Raising a lower bound with T1 and T2 operators, a few at a time: one C–H σ bond and one Ge–C σ bond of germene with its C–H4 bond stretched to 2.25 Å

Germene (CH₄Ge, SMILES C=[GeH2]), with its C–H4 bond stretched from 1.08 to 2.25 Å. Bond lengths in Å: C–Ge 1.80. We keep 4 electrons in 4 localized RHF/def2-SVP orbitals, and freeze the other 38. Filled in the mean field: 1 = σ(C–Ge), 2 = σ(C–H4). Empty: 3 = σ*(C–H4), 4 = σ*(C–Ge).

Let a_p and b_p remove an up and a down electron from orbital p, and E_pq = a_p†a_q + b_p†b_q. Then H = Σ h_pq E_pq + ½ Σ (pq|rs) (E_pq E_rs − δ_qr E_ps) is defined by these rounded integrals, with h_pq = h_qp and (pq|rs) = (qp|rs) = (rs|pq). Any others are set to zero. That can drop small repulsion integrals, apart from their mean field, which we add to h. With that and the rounding, this H is only a model of the active space. Energies are in millihartree.
h11 = −1951, h22 = −1363, h33 = −1313, h44 = −986, h12 = −15, h13 = −35, h14 = −199, h23 = −209, h24 = 4, h34 = −40
(11|11) = 609, (11|22) = 314, (11|33) = 375, (11|44) = 483, (22|22) = 407, (22|33) = 428, (22|44) = 268, (33|33) = 492, (33|44) = 318, (44|44) = 431
(12|12) = 28, (13|13) = 31, (14|14) = 99, (23|23) = 159, (24|24) = 11, (34|34) = 17
(11|12) = −26, (11|13) = −6, (11|14) = 96, (11|23) = 128, (11|24) = 9, (11|34) = −10, (22|12) = 27, (22|13) = 18, (22|14) = 51, (22|23) = −20, (22|24) = −14, (22|34) = 4, (33|12) = 25, (33|13) = 21, (33|14) = 87, (33|23) = 18, (33|24) = −16, (44|12) = −22, (44|13) = −5, (44|14) = 61, (44|23) = 102, (44|24) = 10, (44|34) = −11
(12|13) = 27, (12|14) = 7, (12|23) = −5, (12|34) = 14, (13|14) = 5, (13|23) = 10, (13|24) = 8, (13|34) = 18, (14|23) = 46, (14|24) = −12, (14|34) = −7, (23|24) = 6, (23|34) = −11, (24|34) = 9

E₀ is the lowest energy of this finite-basis H for N↑ = 2 up and N↓ = 2 down electrons. Write u_p = a_p†a_p and d_p = b_p†b_p for the occupations. ⟨H⟩ is linear in the moments, the expectation values of normal-ordered products, which make up the reduced density matrices (RDMs). As H is real, we can take the state to be real, so that a product and its adjoint have the same moment. We also average every state over exchanging up and down, so that ⟨d1⟩ = ⟨u1⟩ and so on. Minimizing ⟨H⟩ over all values of the moments that meet a chosen set of necessary conditions is a semidefinite program, and gives a lower bound (the variational 2-RDM method, or bootstrap).

The N-representability conditions that we impose are:
- Sum rules: ⟨(N↑ − 2)X⟩ = ⟨(N↓ − 2)X⟩ = 0, where X is 1, a_p†a_q or b_p†b_q.
- The square O†O has ⟨O†O⟩ ≥ 0 for every real combination O of the operators in a chosen basis, so that their moment matrix ⟨A†B⟩ is positive semidefinite. It has a block for each way of changing N↑ and N↓, up to exchanging them: a†a (with b†b and 1), a†b, aa, ba, a†a†, a†b†, a and a†. Complete blocks give the P (pair), Q (hole pair) and G (particle–hole) conditions.

For a cubic operator O, the three-body terms cancel in the anticommutator {O†, O} = O†O + OO†, which we take as its square. So ⟨{O†, O}⟩ ≥ 0 is one more condition on the same moments (Erdahl). Cubic operators in the basis get blocks of their own, with entries ⟨{A†, B}⟩. The blocks are a†aa (with b†ba) and b†aa, which if complete give the T2 condition, and aaa and baa, which give T1.

This H is small enough to diagonalize, so we do that first. To make a trial state, we take the main kets of the exact lowest state, and optimize and round their amplitudes. This trial state, which we don't normalize, gives an upper bound. In its kets, pq creates the singlet pair a_p†b_q† + a_q†b_p†, and pp creates a_p†b_p†.
ψ = 1000|11 22⟩ − 340|11 33⟩ − 61|22 44⟩ − 34|11 34⟩ + 33|11 23⟩ + 23|33 44⟩ + 19|12 33⟩ + 17|12 34⟩ − 16|22 33⟩ − 15|14 23⟩ + 14|14 33⟩ − 9|11 44⟩ − 9|12 44⟩ − 7|14 22⟩ − 5|22 34⟩ − 4|13 22⟩ − 4|23 44⟩
Its energy is U ≈ −4477.907, and its correlation energy, counted from its first ket, is 66. The orbitals hold 1.99, 1.78, 0.21 and 0.01 electrons, each rounded separately. By the gap we mean U minus the lower bound, and by a gain or loss a rise or fall of the lower bound. We also use E₀ to judge our progress and decide when to stop.

We start with every linear and quadratic operator in the basis. The bound is then −4479.416.

At each step we look for single operators or small groups that would rule out the current minimizer, and shortlist them, mainly by cheap estimates that use ψ. We try each candidate by solving again, and keep the one that raises the bound most per operator. Those that we show or work through are picked afterwards: the winner, and a sample that favours large gains and violations. Choices are made before rounding, and ties or very near ties are broken arbitrarily. Gains, losses and computed bounds follow from the rounded gaps, so a very small gain or loss shows as zero. Moments, matrix entries, weights and other diagnostics are each rounded from unrounded values, so they can disagree in the last digits, or show as zero when small. Numbers are computed in floating point unless they are called proved. Proved bounds are rounded outwards, and the windows between them come from the printed numbers, as do percentages. By the minimizer we mean the optimal moments, taken near their analytic centre if they aren't unique.

The dual solution is a certificate: it writes ⟨H⟩ as the bound plus nonnegative terms, such as weighted squares. A term's slack is its value in ψ, so the slacks add up to the gap and show where the bound, or ψ, falls short. In a tight certificate, an operator's square can therefore have a large weight only if the operator nearly annihilates ψ. A certificate's split into squares isn't unique, so squares that we quote in different places can come from different splits.

Step 1. The gap is 1.509. We try 24 candidates, and show 5.
Terms with most slack, taking at most one from each block: the square of a2†a3 + b2†b3 − 0.78 u2 + 1.49 + … with weight 119 has 0.36; the square of a1†b1 + 0.83 a1†b4 + 0.66 a4†b4 − 0.43 a2†b3 + … with weight 142 has 0.15.
The off-diagonal moments that lower the minimizer's energy most, relative to ψ, are ⟨a1†b2†b3a4⟩ = −0.035 (−0.029 in ψ; coefficient 184 in ⟨H⟩, counting every term with this moment), ⟨a1†b1†b4a4⟩ = −0.066 (−0.061 in ψ; coefficient 198 in ⟨H⟩) and ⟨a1†b1†b3a3⟩ = −0.024 (−0.014 in ψ; coefficient 62 in ⟨H⟩).
Gains from some candidates: b2†a2a1, b3†a2a1, b3†a3a1, b3†a4a2 and b4†a3a2 → 0.147; b2†a2a1, b3†a2a1 and b4†a3a2 → 0.048; b2†a4a3, b3†a3a1, b3†a4a2, b4†a3a1 and b4†a4a1 → 0.200; b2a2a1, b3a3a1, b4a3a2 and b4a4a2 → 0.141; b3a3a1, b4a4a1, b3a4a2, b2a4a3 and b3a4a3 → 0.147.
A larger group can help where its members can't. So when progress is slow, we may also add many of a block's operators at once, and repeatedly drop those that the certificate needs least. Of the groups along the way that are small enough for one step (never over 14) and keep over 15% of the gain that the pruning starts with, we take the one that gains most per operator. Blocks that are hardly violated or lack fewer than four operators are left out. A dash means that the operators added gain too little to be worth pruning, or that pruning left no such group. In block a†aa the pruning starts from only 64 of the missing operators.
block | lowest eigenvalue if complete | missing operators | gain from all | group left by pruning | its gain | per operator
a†aa | −0.0040 | 88 | 1.482 | u1a4, a2†a3a1, a2†a4a1, u2a3, b1†b4a1, b1†b2a2, b1†b3a2, b1†b2a3, d1a4, b2†b1a3, d2a3, b3†b1a2, b4†b2a2, b4†b3a3 | 0.250 | 0.018
b†aa | −0.0022 | 24 | 1.352 | b1†a2a1, b1†a4a3, b2†a4a3, b3†a4a1, b3†a4a2, b4†a3a1, b4†a4a1, b4†a3a2, b4†a4a2 | 0.681 | 0.076
baa | −0.0022 | 24 | 1.352 | b1a2a1, b2a2a1, b3a3a1, b4a3a1, b4a4a1, b3a3a2, b4a3a2, b4a4a2, b1a4a3 | 0.681 | 0.076
We keep b1†a2a1, b1†a4a3, b2†a4a3, b3†a4a1, b3†a4a2, b4†a3a1, b4†a4a1, b4†a3a2 and b4†a4a2.

In tables, O combines the new operators, and perhaps some already in the basis, so that its square has a negative average at the minimizer.

Step 2. The gap is 0.828. We try 24 candidates, and show 8.
Slack in each block or other part of the certificate, leaving out any that rounds to zero: a†a 0.55, a†b 0.07, ba 0.04, a†b† 0.12, b†aa 0.05.
Terms with most slack: the square of a2†a3 + b2†b3 − 0.74 u2 + 1.41 + … with weight 140 has 0.35; the square of a1†b2† + a2†b1† + 0.63 a1†b3† + 0.63 a3†b1† + … with weight 27 has 0.09.
Off the diagonal, the energy is lowered most by ⟨a1†b2†b3a4⟩ = −0.0320 (−0.0286 in ψ; coefficient 184 in ⟨H⟩), ⟨d3a1†a4⟩ = −0.0062 (−0.0048 in ψ; coefficient 348 in ⟨H⟩) and ⟨u2a1†a3⟩ = −0.009 (−0.004 in ψ; coefficient 92 in ⟨H⟩).
The minimizer has ⟨u3d4⟩ = 0.0036 (0.0029 in ψ) and ⟨u3d3⟩ = 0.1051 (0.1041 in ψ). For A = b4†a3a2, B = b1†a4a1, C = b3†a3a1 and D = b1†a4a3,
⟨{A†, A}⟩ = ⟨u4⟩ + ⟨u2u3⟩ − ⟨u2d4⟩ − ⟨u3d4⟩ = 0.00071
⟨{A†, B}⟩ = 0, ⟨{B†, B}⟩ = ⟨u1⟩ + ⟨u1u4⟩ − ⟨u1d1⟩ − ⟨u1d4⟩ = 0.00083
⟨{A†, C}⟩ = −⟨a1†b4†b3a2⟩ = 0.00143, ⟨{B†, C}⟩ = −⟨a1†b3†b4a3⟩ = 0.00064, ⟨{C†, C}⟩ = ⟨u3⟩ + ⟨u1u3⟩ − ⟨u1d3⟩ − ⟨u3d3⟩ = 0.00347
⟨{A†, D}⟩ = ⟨a1†b2†b4a4⟩ = 0.0082, ⟨{B†, D}⟩ = −⟨d1a1†a3⟩ + ⟨u4a1†a3⟩ = 0.0091, ⟨{C†, D}⟩ = ⟨a1†b1†b4a3⟩ = −0.0033, ⟨{D†, D}⟩ = ⟨u1⟩ − ⟨u1d3⟩ − ⟨u1d4⟩ + ⟨u3u4⟩ = 0.89
So O = A + 0.5B − 0.5C − 0.02D has ⟨{O†, O}⟩ = −0.00019, against 0.00025 in ψ.
Adding b1†a4a1 and b3†a3a1 gains 0.116, and separately they gain 0.020 and 0.047.
Other candidates:
add | O | ⟨{O†, O}⟩ | in ψ | gain
b1†a3a1 | b1†a2a1 − 0.4 b1†a3a1 + 0.08 b4†a3a1 − 0.02 b1†a4a3 | −0.00034 | 0.00013 | 0.046
b1†a4a1 | b3†a4a1 + 0.9 b4†a4a2 + 0.7 b1†a4a1 − 0.15 b3†a4a2 + 0.1 b4†a3a1 − 0.05 b1†a4a3 | −0.00043 | 0.00032 | 0.020
b1†a4a1, b3†a3a1, b3†a4a3 | b3†a4a3 − 0.5 b1†a4a1 + 0.04 b3†a3a1 − 0.03 b2†a4a3 | −0.00073 | 0.00023 | 0.177
b1†a4a2 | b1†a2a1 + b4†a4a2 + 0.15 b4†a3a1 + 0.1 b1†a4a2 − 0.04 b1†a4a3 − 0.03 b2†a4a3 | −0.00064 | 0.00027 | 0.064
b2†a4a1 | b3†a4a1 + 0.9 b1†a2a1 − 0.5 b2†a4a1 + 0.06 b4†a3a1 − 0.05 b3†a4a2 − 0.03 b1†a4a3 | −0.00023 | 0.00028 | 0.021
b3†a3a2 | b3†a3a2 − 0.5 b4†a4a2 − 0.1 b4†a3a1 + 0.05 b2†a4a3 + 0.03 b1†a4a3 | −0.00060 | 0.00018 | 0.067
b3a2a1, b3a3a1 | b3a2a1 + 0.1 b3a3a1 | −0.00023 | 0.00038 | 0.007
We keep b3†a3a2, which takes two electrons from σ(C–H4) and σ*(C–H4) and puts one into σ*(C–H4). To see why b3†a3a2 and b2†a4a3 go together, note that (b3†a3a2)†|11 34⟩ = (b2†a4a3)†|11 22⟩. These kets have amplitudes −34 and 1000 in ψ, so they cancel in the adjoint of b3†a3a2 + 0.034 b2†a4a3. Its square averages to 0.00056 in ψ, against 0.0016 for b3†a3a2 alone. The new certificate has b3†a3a2 in the square of b3†a4a1 − 0.89 b3†a3a2 − 0.35 b4†a4a1 − 0.04 b2†a4a3 + …, with weight 179, and its cross terms with b3†a3a2 supply 13 of the coefficient 24 of ⟨a2†b2†b4a3⟩ in ⟨H⟩.

Step 3. The gap is 0.761. We try 23 candidates, and show 11.
(a) The minimizer has ⟨d1a2†a3⟩ = 0.0181 (0.0190 in ψ; coefficient 512 in ⟨H⟩). For A = b1†a2a1, B = b1†a3a1 and C = b4†a3a1,
⟨{A†, A}⟩ = ⟨u1⟩ + ⟨u1u2⟩ − ⟨u1d1⟩ − ⟨u1d2⟩ = 0.00079
⟨{A†, B}⟩ = ⟨u1a2†a3⟩ − ⟨d1a2†a3⟩ = 0.00110, ⟨{B†, B}⟩ = ⟨u1⟩ + ⟨u1u3⟩ − ⟨u1d1⟩ − ⟨u1d3⟩ = 0.0030
⟨{A†, C}⟩ = −⟨a1†b3†b2a4⟩ = −0.0058, ⟨{B†, C}⟩ = ⟨a1†a4⟩ − ⟨d1a1†a4⟩ − ⟨d3a1†a4⟩ = 0.0071, ⟨{C†, C}⟩ = ⟨u4⟩ + ⟨u1u3⟩ − ⟨u1d4⟩ − ⟨u3d4⟩ = 0.106
So O = A − 0.5B + 0.1C has ⟨{O†, O}⟩ = −0.00037, against 0.00034 in ψ.
Adding b1†a3a1 gains 0.060.
(b) The minimizer has ⟨a2†b4†b2a4⟩ = −0.00079 (−0.00045 in ψ; coefficient 22 in ⟨H⟩) and ⟨a2†b3†b2a3⟩ = 0.0014 (0.0018 in ψ; coefficient 318 in ⟨H⟩). For A = b2†a2a1, B = b4†a4a1, C = b3†a3a1 and D = b2†a3a1,
⟨{A†, A}⟩ = ⟨u2⟩ + ⟨u1u2⟩ − ⟨u1d2⟩ − ⟨u2d2⟩ = 0.00092
⟨{A†, B}⟩ = −⟨a2†b4†b2a4⟩ = 0.00079, ⟨{B†, B}⟩ = ⟨u4⟩ + ⟨u1u4⟩ − ⟨u1d4⟩ − ⟨u4d4⟩ = 0.0015
⟨{A†, C}⟩ = −⟨a2†b3†b2a3⟩ = −0.00136, ⟨{B†, C}⟩ = −⟨a3†b4†b3a4⟩ = −0.0021, ⟨{C†, C}⟩ = ⟨u3⟩ + ⟨u1u3⟩ − ⟨u1d3⟩ − ⟨u3d3⟩ = 0.0037
⟨{A†, D}⟩ = ⟨u1a2†a3⟩ − ⟨d2a2†a3⟩ = −0.0104, ⟨{B†, D}⟩ = −⟨a2†b4†b3a4⟩ = −0.0002, ⟨{C†, D}⟩ = ⟨a2†a3⟩ − ⟨d1a2†a3⟩ − ⟨d3a2†a3⟩ = 0.0110, ⟨{D†, D}⟩ = ⟨u2⟩ + ⟨u1u3⟩ − ⟨u1d2⟩ − ⟨u2d3⟩ = 0.107
So O = A − 0.8B − 0.4C + 0.1D has ⟨{O†, O}⟩ = −0.00091, against 0.00062 in ψ.
Adding b2†a2a1, b2†a3a1 and b3†a3a1 gains 0.282, and separately they gain 0.044, 0.020 and 0.052.
Gains from other candidates: b1†a3a2 → 0.006; b2†a2a1 → 0.044; b2†a2a1, b3†a2a1 and b3†a3a1 → 0.229; b2†a3a1 → 0.020; b2†a3a2 → 0.055; b3†a2a1 → 0.019; b3†a3a1 → 0.052; b4†a4a3 → 0.028; b2a4a2 and b2a4a3 → 0.001.
We keep b2†a2a1, b2†a3a1 and b3†a3a1. The new certificate has b2†a3a1 in the square of b2†a2a1 − 0.79 b3†a3a1 − 0.76 b3†a4a2 + 0.17 b2†a3a1 + …, with weight 141, and its cross terms with b2†a3a1 supply −48 of the coefficient −80 of ⟨d2a2†a3⟩ in ⟨H⟩.

Step 4. The gap is 0.479. We try 22 candidates, and show 7.
Slack by part: a†a 0.256, a†b 0.036, ba 0.066, a†b† 0.087, b†aa 0.034.
Terms with most slack: the square of u2 + d2 + 0.92 u3 − 1.95 + … with weight 84 has 0.18; the square of a2†b2† + 0.93 a1†b2† + 0.93 a2†b1† + 0.57 a1†b1† + … with weight 57 has 0.06.
(a) The minimizer has ⟨d1a2†a3⟩ = 0.0186 (0.0190 in ψ; coefficient 512 in ⟨H⟩) and ⟨d4a2†a3⟩ = −0.00012 (0.00015 in ψ; coefficient 408 in ⟨H⟩). For A = b3†a4a1, B = b2†a4a1, C = b3†a3a2 and D = b2†a3a1,
⟨{A†, A}⟩ = ⟨u3⟩ + ⟨u1u4⟩ − ⟨u1d3⟩ − ⟨u3d4⟩ = 0.00084
⟨{A†, B}⟩ = ⟨a2†a3⟩ − ⟨d1a2†a3⟩ − ⟨d4a2†a3⟩ = 0.00079, ⟨{B†, B}⟩ = ⟨u2⟩ + ⟨u1u4⟩ − ⟨u1d2⟩ − ⟨u2d4⟩ = 0.00153
⟨{A†, C}⟩ = ⟨a1†a4†a3a2⟩ = −0.00098, ⟨{B†, C}⟩ = 0, ⟨{C†, C}⟩ = ⟨u3⟩ + ⟨u2u3⟩ − ⟨u2d3⟩ − ⟨u3d3⟩ = 0.0016
⟨{A†, D}⟩ = −⟨a2†b4†b3a3⟩ = 0.0009, ⟨{B†, D}⟩ = ⟨u1a3†a4⟩ − ⟨d2a3†a4⟩ = 0.0102, ⟨{C†, D}⟩ = −⟨a1†b3†b2a2⟩ = 0.0018, ⟨{D†, D}⟩ = ⟨u2⟩ + ⟨u1u3⟩ − ⟨u1d2⟩ − ⟨u2d3⟩ = 0.107
So O = A − 0.8B + 0.5C + 0.06D has ⟨{O†, O}⟩ = −0.00040, against 0.00040 in ψ.
Adding b2†a4a1 gains 0.145.
(b) The minimizer has ⟨d3a2†a3⟩ = −0.0096 (−0.0105 in ψ; coefficient 72 in ⟨H⟩) and ⟨a1†b2†b1a3⟩ = −0.0007 (−0.0004 in ψ; coefficient 108 in ⟨H⟩). For A = b1†a2a1, B = b2†a3a2 and C = b3†a3a2,
⟨{A†, A}⟩ = ⟨u1⟩ + ⟨u1u2⟩ − ⟨u1d1⟩ − ⟨u1d2⟩ = 0.00076
⟨{A†, B}⟩ = ⟨a1†b2†b1a3⟩ = −0.00074, ⟨{B†, B}⟩ = ⟨u2⟩ + ⟨u2u3⟩ − ⟨u2d2⟩ − ⟨u2d3⟩ = 0.00091
⟨{A†, C}⟩ = ⟨a1†b3†b1a3⟩ = −0.00045, ⟨{B†, C}⟩ = ⟨a2†a3⟩ − ⟨d2a2†a3⟩ − ⟨d3a2†a3⟩ = −0.00079, ⟨{C†, C}⟩ = ⟨u3⟩ + ⟨u2u3⟩ − ⟨u2d3⟩ − ⟨u3d3⟩ = 0.0016
So O = A + B + 0.6C has ⟨{O†, O}⟩ = −0.00072, against 0.00073 in ψ.
Adding b2†a3a2 gains 0.133.
Gains from other candidates: b1†a4a1 → 0.049; b1†a3a2 → 0.027; b4†a4a3 → 0.040; b2a4a1, b3a4a1 and b1a4a3 → 0.007; b2a3a2, b3a3a2 and b2a4a2 → 0.000.
We keep b2†a4a1, which takes two electrons from σ(C–Ge) and σ*(C–Ge) and puts one into σ(C–H4). Note that b2†a4a1|11 34⟩ = b2†a3a1|11 33⟩. These kets have amplitudes −34 and −340 in ψ, so they cancel in b2†a4a1 − 0.1 b2†a3a1. Its square averages to 0.00040 in ψ, against 0.0014 for b2†a4a1 alone. The new certificate has b2†a4a1 in the square of b3†a4a1 + 0.5 b4†a3a2 − 0.31 b2†a4a1 + 0.1 b4†a4a1 + …, with weight 627, and its cross terms with b2†a4a1 supply 388 of the coefficient 512 of ⟨d1a2†a3⟩ in ⟨H⟩.

Step 5. The gap is 0.334. We try 19 candidates, and show 7.
Slack by part: a†a 0.135, a†b 0.067, ba 0.053, a†b† 0.046, b†aa 0.033.
Terms with most slack: the square of a1†a4 + b1†b4 + 0.27 a2†a3 + 0.27 b2†b3 + … with weight 372 has 0.08; the square of a2†b3 − 0.49 a1†b1 − 0.36 a4†b4 − 0.35 a3†b2 + … with weight 78 has 0.07.
(a) The minimizer has ⟨d3a1†a3⟩ = −0.00040 (−0.00008 in ψ; coefficient 84 in ⟨H⟩). For A = b3a3a2, B = b3a2a1 and C = b1a3a2,
⟨{A†, A}⟩ = 1 − ⟨u2⟩ − 2⟨u3⟩ + ⟨u2u3⟩ + ⟨u2d3⟩ + ⟨u3d3⟩ = 0.00075
⟨{A†, B}⟩ = ⟨a1†a3⟩ − ⟨u2a1†a3⟩ − ⟨d3a1†a3⟩ = 0.00096, ⟨{B†, B}⟩ = 1 − ⟨u1⟩ − ⟨u2⟩ − ⟨u3⟩ + ⟨u1u2⟩ + ⟨u1d3⟩ + ⟨u2d3⟩ = 0.00131
⟨{A†, C}⟩ = −⟨a1†a3⟩ + ⟨d2a1†a3⟩ + ⟨d3a1†a3⟩ = −0.00020, ⟨{B†, C}⟩ = −⟨a1†b3†b1a3⟩ = 0.00045, ⟨{C†, C}⟩ = 1 − ⟨u1⟩ − ⟨u2⟩ − ⟨u3⟩ + ⟨u1d2⟩ + ⟨u1d3⟩ + ⟨u2u3⟩ = 0.0009
So O = A − 0.8B + 0.5C has ⟨{O†, O}⟩ = −0.00028, against 0.00067 in ψ.
Adding b3a2a1, b1a3a2 and b3a3a2 gains 0.002, though none of them helps alone.
(b) The minimizer has ⟨d3a1†a3⟩ = −0.00040 (−0.00008 in ψ; coefficient 84 in ⟨H⟩) and ⟨a2†a3⟩ = 0.0204 (0.0192 in ψ; coefficient −836 in ⟨H⟩). For A = b3†a4a3, B = b3†a4a1, C = b3†a4a2 and D = b2†a4a3,
⟨{A†, A}⟩ = ⟨u3⟩ + ⟨u3u4⟩ − ⟨u3d3⟩ − ⟨u3d4⟩ = 0.00131
⟨{A†, B}⟩ = ⟨u4a1†a3⟩ − ⟨d3a1†a3⟩ = 0.00096, ⟨{B†, B}⟩ = ⟨u3⟩ + ⟨u1u4⟩ − ⟨u1d3⟩ − ⟨u3d4⟩ = 0.00075
⟨{A†, C}⟩ = ⟨u4a2†a3⟩ − ⟨d3a2†a3⟩ = 0.00988, ⟨{B†, C}⟩ = ⟨u4a1†a2⟩ − ⟨d3a1†a2⟩ = 0.00655, ⟨{C†, C}⟩ = ⟨u3⟩ + ⟨u2u4⟩ − ⟨u2d3⟩ − ⟨u3d4⟩ = 0.1067
⟨{A†, D}⟩ = ⟨a2†a3⟩ − ⟨d3a2†a3⟩ − ⟨d4a2†a3⟩ = 0.0307, ⟨{B†, D}⟩ = −⟨a1†b2†b3a3⟩ = 0.0169, ⟨{C†, D}⟩ = −⟨a2†b2†b3a3⟩ = 0.3031, ⟨{D†, D}⟩ = ⟨u2⟩ − ⟨u2d3⟩ − ⟨u2d4⟩ + ⟨u3u4⟩ = 0.886
So O = A − 0.9B + 0.4C − 0.15D has ⟨{O†, O}⟩ = −0.00063, against 0.00093 in ψ.
Adding b3†a4a3 gains 0.060.
Gains from other candidates: b1†a3a1 → 0.032; b1†a4a1 → 0.049; b2†a4a2 → 0.022; b3†a2a1 → 0.022; b3a2a1, b3a3a2 and b1a4a3 → 0.001.
We keep b3†a4a3, which takes two electrons from σ*(C–H4) and σ*(C–Ge) and puts one into σ*(C–H4).

Step 6. The gap is 0.274. We try 17 candidates.
As a check, we then solve for each operator not yet in block b†aa, with these gains: b1†a3a1 → 0.021; b1†a4a1 → 0.039; b1†a3a2 → 0.034; b1†a4a2 → 0.042; b2†a3a2 → 0.033; b2†a4a2 → 0.009; b3†a2a1 → 0.008; b4†a2a1 → 0.003; b4†a4a3 → 0.021.
The best of these is also the best of our candidates. We keep b1†a4a2, which takes two electrons from σ(C–H4) and σ*(C–Ge) and puts one into σ(C–Ge).

Step 7. The gap is 0.232. We try 13 candidates, and show 5.
Terms with most slack: the square of a2†b2† + 0.68 a1†b2† + 0.68 a2†b1† + 0.55 a1†b1† + … with weight 115 has 0.07; the square of a1†a4 + b1†b4 + 0.25 a2†a3 + 0.25 b2†b3 + … with weight 372 has 0.06; the square of b3a3 + 0.32 b2a2 − 0.22 b4a3 − 0.22 b3a4 + … with weight 124 has 0.025.
add | O | ⟨{O†, O}⟩ | in ψ | gain
b1†a4a1 | b3†a4a1 + 0.9 b1†a4a1 − 0.5 b3†a4a2 − 0.4 b3†a3a1 + 0.14 b2†a4a3 − 0.06 b1†a4a2 | −0.00029 | 0.00033 | 0.025
b1†a3a2 | b1†a3a2 − 0.8 b3†a3a2 − 0.3 b3†a3a1 + 0.1 b1†a4a2 + 0.1 b2†a3a1 − 0.1 b3†a4a2 | −0.00012 | 0.00017 | 0.014
b2†a3a2 | b1†a2a1 + 0.9 b2†a3a2 + 0.05 b4†a3a1 + 0.04 b2†a3a1 − 0.01 b1†a4a3 | −0.00034 | 0.000062 | 0.014
b4†a4a3 | b4†a4a2 − b4†a4a3 + 0.14 b4†a3a1 − 0.03 b1†a4a3 − 0.03 b2†a4a3 | −0.00030 | 0.000047 | 0.009
b2a4a1, b1a4a2, b1a4a3 | b2a4a1 + 0.6 b1a4a3 − 0.4 b1a4a2 | −0.00016 | 0.00016 | 0.001
We keep b1†a4a1, which takes two electrons from σ(C–Ge) and σ*(C–Ge) and puts one into σ(C–Ge).

Step 8. The gap is 0.207. We try 10 candidates, and show 4.
add | O | ⟨{O†, O}⟩ | in ψ | gain
b1†a3a2 | b1†a3a2 + 0.9 b2†a2a1 + 0.5 b4†a3a2 + 0.3 b3†a3a2 + 0.13 b2†a3a1 + 0.1 b1†a4a2 | −0.000079 | 0.000077 | 0.013
b2†a3a2 | b1†a2a1 + 0.5 b2†a3a2 − 0.5 b4†a4a2 − 0.2 b2†a2a1 + 0.02 b2†a4a3 | −0.000048 | 0.000039 | 0.007
b4†a2a1 | (no short one found with round coefficients and a sizeable violation) | – | – | 0.027
b4†a4a3 | b3†a3a2 − 0.72 b3†a4a1 + 0.6 b4†a4a3 − 0.1 b4†a3a1 + 0.05 b2†a4a3 + 0.03 b1†a4a3 | −0.00014 | 0.00012 | 0.015
We keep b4†a2a1, which takes two electrons from σ(C–Ge) and σ(C–H4) and puts one into σ*(C–Ge).

Step 9. The gap is 0.180. We try 11 candidates, and show 3.
Slack by part: a†a 0.055, a†b 0.011, ba 0.016, a†b† 0.081, b†aa 0.017.
add | O | ⟨{O†, O}⟩ | in ψ | gain
b1†a3a1 | b1†a2a1 − 0.6 b1†a3a1 − 0.2 b2†a2a1 + 0.08 b4†a3a1 − 0.01 b1†a4a3 + 0.01 b4†a2a1 | −0.00012 | 0.000071 | 0.009
b1†a3a2 | b2†a2a1 + 0.83 b1†a3a2 − 0.2 b3†a4a2 + 0.14 b2†a3a1 + 0.08 b1†a4a2 + 0.05 b2†a4a3 | −0.000069 | 0.000081 | 0.008
b4a2a1, b2a4a1, b1a4a2 | b2a4a1 − b1a4a2 − 0.9 b4a2a1 | −0.00012 | 0.000006 | 0.001
We keep b1†a3a1, which takes two electrons from σ(C–Ge) and σ*(C–H4) and puts one into σ(C–Ge). Note that (b1†a3a1)†|12 34⟩ = (b1†a4a2)†|11 33⟩ and (b1†a3a1)†|14 23⟩ = −(b1†a4a2)†|11 33⟩. In ψ, |12 34⟩, |14 23⟩ and |11 33⟩ have amplitudes 17, −15 and −340, so they cancel in the adjoint of b1†a3a1 + 0.094 b1†a4a2. Its square averages to 0.0013 in ψ, against 0.0024 for b1†a3a1 alone. The new certificate has b1†a3a1 in the square of b1†a3a1 + 0.55 b2†a4a1 − 0.29 b1†a4a1 + 0.14 b1†a4a2 − 0.09 b2†a3a1 + …, with weight 215, and its cross terms with b1†a3a1 supply 40 of the coefficient 100 of ⟨d3a1†a2⟩ in ⟨H⟩.

Step 10. The gap is 0.171. We try 7 candidates, and show 4.
Terms with most slack: the square of a2†b2† + 0.39 a1†b1† + 0.38 a1†b2† + 0.38 a2†b1† + … with weight 293 has 0.080; the square of a1†a4 + b1†b4 + 0.26 a2†a3 + 0.26 b2†b3 + … with weight 284 has 0.049.
add | O | ⟨{O†, O}⟩ | in ψ | gain
b1†a3a2 | (no short one found with round coefficients and a sizeable violation) | – | – | 0.006
b2†a3a2 | b2†a3a2 + 0.9 b1†a3a1 − 0.7 b4†a4a2 − 0.1 b4†a3a1 + 0.02 b1†a4a3 + 0.02 b2†a4a3 | −0.000086 | 0.000044 | 0.003
b2†a4a2 | b1†a4a1 + 0.5 b2†a4a2 − 0.4 b3†a4a1 + 0.07 b3†a4a2 − 0.03 b1†a4a2 | −0.000041 | 0.000019 | 0.004
b4a2a1, b2a4a1, b1a4a2 | b2a4a1 − b1a4a2 − 0.9 b4a2a1 | −0.00011 | 0.000006 | 0.001
We keep b1†a3a2, which takes two electrons from σ(C–H4) and σ*(C–H4) and puts one into σ(C–Ge).

Step 11. The gap is 0.165. We try 7 candidates, and show 5.
Gains from some candidates: b2†a3a2 → 0.002; b2†a4a2 → 0.002; b3†a2a1 → 0.002; b4†a4a3 → 0.001; b4a2a1, b2a4a1 and b1a4a2 → 0.001.
We again add many operators at once and prune them. In block a†aa the pruning starts from only 64 of the missing operators.
block | lowest eigenvalue if complete | missing operators | gain from all | group left by pruning | its gain | per operator
a†aa | −0.0012 | 88 | 0.138 | – | – | –
b†aa | −0.000058 | 4 | 0.008 | b2†a3a2, b3†a2a1 | 0.006 | 0.0030
baa | −0.000058 | 24 | 0.008 | b4a2a1, b2a4a1, b1a4a2 | 0.001 | 0.0003
We keep b2†a3a2 and b3†a2a1.

With 22 operators added, the bound is −4478.066 and the gap is 0.159. We stop here, after trying two more steps and undoing them, because they gain little per operator. The first one's best candidate, b4†a4a3, would gain only 0.002. Adding many operators at once and pruning them gives no better small group.

Gains from completing one block: a†aa → 0.132; b†aa → 0.002; aaa → 0.000; baa → 0.002.
Completing every cubic block would leave a gap of 0.027.

To see which of the first 10 choices still matter, we take each out of the final basis in turn:
operators | gain when added | loss if removed now
b1†a2a1, b1†a4a3, b2†a4a3, b3†a4a1, b3†a4a2, b4†a3a1, b4†a4a1, b4†a3a2, b4†a4a2 | 0.681 | 0.474
b3†a3a2 | 0.067 | 0.002
b2†a2a1, b2†a3a1, b3†a3a1 | 0.282 | 0.190
b2†a4a1 | 0.145 | 0.002
b3†a4a3 | 0.060 | 0.001
b1†a4a2 | 0.042 | 0.010
b1†a4a1 | 0.025 | 0.006
b4†a2a1 | 0.027 | 0.005
b1†a3a1 | 0.009 | 0.003
b1†a3a2 | 0.006 | 0.005

Call an orbital full if it holds over 1.5 electrons in ψ, empty if under 0.5, and otherwise half-full. This is what the bound loses when a whole class of operators is taken out of the basis, leaving aside the constant and any linear operators:
takes electrons from | puts them into | operators | loss
full, full | full | 2 | 0.226
empty, full | full | 7 | 0.345
empty, empty | full | 2 | 0.076
full, full | empty | 2 | 0.016
empty, full | empty | 8 | 0.520
empty, empty | empty | 1 | 0.001

The sum-of-squares certificate for the conditions that we chose, rounded to rational numbers and verified in exact arithmetic, proves E₀ ≥ −4478.066. These are some of its main squares:
weight | operator | slack
298 | a2†b2† + 0.46 a1†b2† + 0.46 a2†b1† + 0.36 a3†b3† + … | 0.084
314 | b4†a4a2 − 0.51 b1†a2a1 + 0.45 b2†a2a1 − 0.28 b3†a3a1 + … | 0.002
286 | b3†a4a1 + 0.65 b1†a2a1 − 0.43 b3†a4a2 − 0.43 b2†a4a1 + … | 0.006
161 | b2†a3a2 + 0.57 b2†a4a1 + 0.51 b4†a4a1 − 0.51 b1†a4a1 + … | 0.002
154 | b1†a3a1 − 0.66 b1†a3a2 − 0.35 b2†a3a1 + 0.27 b1†a4a1 + … | 0.001
76 | b4†a4a1 − 0.98 b3†a4a3 + 0.87 b1†a4a1 + 0.69 b1†a2a1 + … | 0.001
Since b2†a4a1 takes an electron from the nearly empty σ*(C–Ge), and its adjoint puts an electron into the nearly full σ(C–Ge), both nearly annihilate ψ, and its square averages to only 0.0014 there.

With the trial state, we have proved −4478.066 ≤ E₀ ≤ −4477.907, a window of 0.159, or 0.24% of ψ's correlation energy. Our earlier diagonalization gave E₀ ≈ −4477.934, so the lower bound is off by 0.132 and the upper by 0.027.